Which solvable potential comes closest to a power-law potential?

In the continuum in three dimensions, H = −∇² + V(r) (ħ = 1, mass ½), with V(r) = r^(2/3). With n radial nodes, bound the levels (n = 0, ℓ = 0), (n = 0, ℓ = 2), (n = 1, ℓ = 1) and (n = 2, ℓ = 0) by pointwise comparison with solvable potentials. Errors, in brackets, are relative to the kinetic energy.

Bounds are rounded outwards (lower ones down, upper ones up). Errors and the gap come from the printed numbers.

Let U be V plus the centrifugal term. If U − W ≥ c everywhere, min–max puts each level above c plus W's level, and U − W ≤ c puts it below. Each c is proved in interval arithmetic, for rounded parameters. Only some of the forms tried are listed. On each side the last is the best, leaving aside any that barely improves on a simpler one. Errors are measured from the middle of the node count's interval.

For n = 0, ℓ = 0, U = r^(2/3), and a validated node count gives 2.0223 < E < 2.0224, with a kinetic energy near 0.506.
- The Coulomb form, W = s(s − 1)/r² − b/r, has the level −b²/(2n + 2s)². With s = 1 and b = 1.32: W = −1.32/r and U − W ≥ 2.1903, tightest at r ≈ 1.5. Adding −(1.32/2)² ≈ −0.4356 gives E ≥ 1.754 (53%).
- The Pöschl–Teller form, W = α²s(s − 1)/sinh²(αr) − α²b(b + 1) sech²(αr), has the level −α²(b − s − 2n)² if b > s + 2n. With α = 0.38, s = 0.93 and b = 3.2: W = −0.00940044/sinh²(0.38r) − 1.940736 sech²(0.38r) and U − W ≥ 2.7276, tightest at r ≈ 0.68 and 2.6. Adding −(0.38·2.27)² ≈ −0.7441 gives E ≥ 1.983 (7.8%).
- From below, the search found no gain from moving s away from 1 in the Coulomb form.
- The oscillator form, W = s(s − 1)/r² + b²r², has the level b(4n + 2s + 1). With s = 1 and b = 0.358: W = 0.128164r² and U − W ≤ 1.0752, tightest at r ≈ 2.0. Adding 0.358·3 ≈ 1.0740 gives E ≤ 2.150 (25%).
- The trigonometric Rosen–Morse form, W = s(s − 1)α²/sin²(αr) − bα cot(αr), has the level −b²/(2n + 2s)² + α²(n + s)² inside a wall at π/α. With α = 0.57, s = 1.34 and b = 1.48: W = 0.14802444/sin²(0.57r) − 0.8436 cot(0.57r) and U − W ≤ 1.8185, tightest at r ≈ 0.81 and 2.7. Adding 0.7638² − (1.48/2.68)² ≈ 0.2784 gives E ≤ 2.097 (15%).
- From above, the search found no gain from moving s away from 1 in the oscillator form.
The gap is 23%. This is how far the two best curves lie from U:
r | 0.49 | 1 | 1.8 | 2.9 | 4.1
probability inside r | 2% | 14% | 49% | 86% | 98%
Pöschl–Teller, below | 0.037 | 0.020 | 0.025 | 0.006 | 0.151
trigonometric Rosen–Morse, above | 0.203 | 0.011 | 0.030 | 0.003 | 0.354

For n = 0, ℓ = 2, U = r^(2/3) + 6/r², and a validated node count gives 3.19790 < E < 3.19791, with a kinetic energy near 0.799.
- Coulomb, with s = 3 and b = 5.27: W = 6/r² − 5.27/r and U − W ≥ 3.8107, tightest at r ≈ 3.5. Adding −(5.27/6)² ≈ −0.7715 gives E ≥ 3.039 (20%).
- Pöschl–Teller, with α = 0.17, s = 2.76 and b = 9.65: W = 0.14038464/sinh²(0.17r) − 2.97012525 sech²(0.17r) and U − W ≥ 4.56157, tightest at r ≈ 2.4 and 4.8. Adding −(0.17·6.89)² ≈ −1.37194 gives E ≥ 3.1896 (1.0%).
- Oscillator, with s = 3 and b = 0.234: W = 6/r² + 0.054756r² and U − W ≤ 1.6449, tightest at r ≈ 3.9. Adding 0.234·7 ≈ 1.6380 gives E ≤ 3.283 (11%).
- Trigonometric Rosen–Morse, with α = 0.26, s = 3.77 and b = 5.67: W = 0.70594004/sin²(0.26r) − 1.4742 cot(0.26r) and U − W ≤ 2.8143, tightest at r ≈ 2.4 and 4.7. Adding 0.9802² − (5.67/7.54)² ≈ 0.3953 gives E ≤ 3.210 (1.5%).

For n = 1, ℓ = 1, U = r^(2/3) + 2/r², and a validated node count gives 3.5162 < E < 3.5163, with a kinetic energy near 0.879.
- Coulomb, with s = 2 and b = 5.21: W = 2/r² − 5.21/r and U − W ≥ 3.7933, tightest at r ≈ 3.4. Adding −(5.21/6)² ≈ −0.7540 gives E ≥ 3.039 (54%).
- Pöschl–Teller, with α = 0.18, s = 1.83 and b = 9.43: W = 0.04921236/sinh²(0.18r) − 3.18669876 sech²(0.18r) and U − W ≥ 4.5041, tightest at r ≈ 1.4 and 5.5. Adding −(0.18·5.6)² ≈ −1.0161 gives E ≥ 3.488 (3.2%).
- Oscillator, with s = 2 and b = 0.206: W = 2/r² + 0.042436r² and U − W ≤ 1.8685, tightest at r ≈ 4.7. Adding 0.206·9 ≈ 1.8540 gives E ≤ 3.723 (24%).
- Trigonometric Rosen–Morse, with α = 0.27, s = 2.79 and b = 4.88: W = 0.36406989/sin²(0.27r) − 1.3176 cot(0.27r) and U − W ≤ 2.9303, tightest at r ≈ 1.6 and 5.7. Adding 1.0233² − (4.88/7.58)² ≈ 0.6327 gives E ≤ 3.563 (5.3%).

For n = 2, ℓ = 0, U = r^(2/3), and a validated node count gives 3.8345 < E < 3.8346, with a kinetic energy near 0.959.
- Pöschl–Teller, with α = 0.19, s = 0.89 and b = 9.48: W = −0.00353419/sinh²(0.19r) − 3.58654944 sech²(0.19r) and U − W ≥ 4.5108, tightest at r ≈ 0.70 and 6.1. Adding −(0.19·4.59)² ≈ −0.7606 gives E ≥ 3.750 (8.8%).
- Oscillator, with s = 1 and b = 0.188: W = 0.035344r² and U − W ≤ 2.0474, tightest at r ≈ 5.4. Adding 0.188·11 ≈ 2.0680 gives E ≤ 4.116 (29%).
- Trigonometric Rosen–Morse, with α = 0.28, s = 1.91 and b = 3.94: W = 0.13626704/sin²(0.28r) − 1.1032 cot(0.28r) and U − W ≤ 3.0574, tightest at r ≈ 1.0 and 6.6. Adding 1.0948² − (3.94/7.82)² ≈ 0.9447 gives E ≤ 4.003 (18%).

By these comparisons, the step from (n = 0, ℓ = 2) up to (n = 1, ℓ = 1) is between 0.278 and 0.374, which proves their order.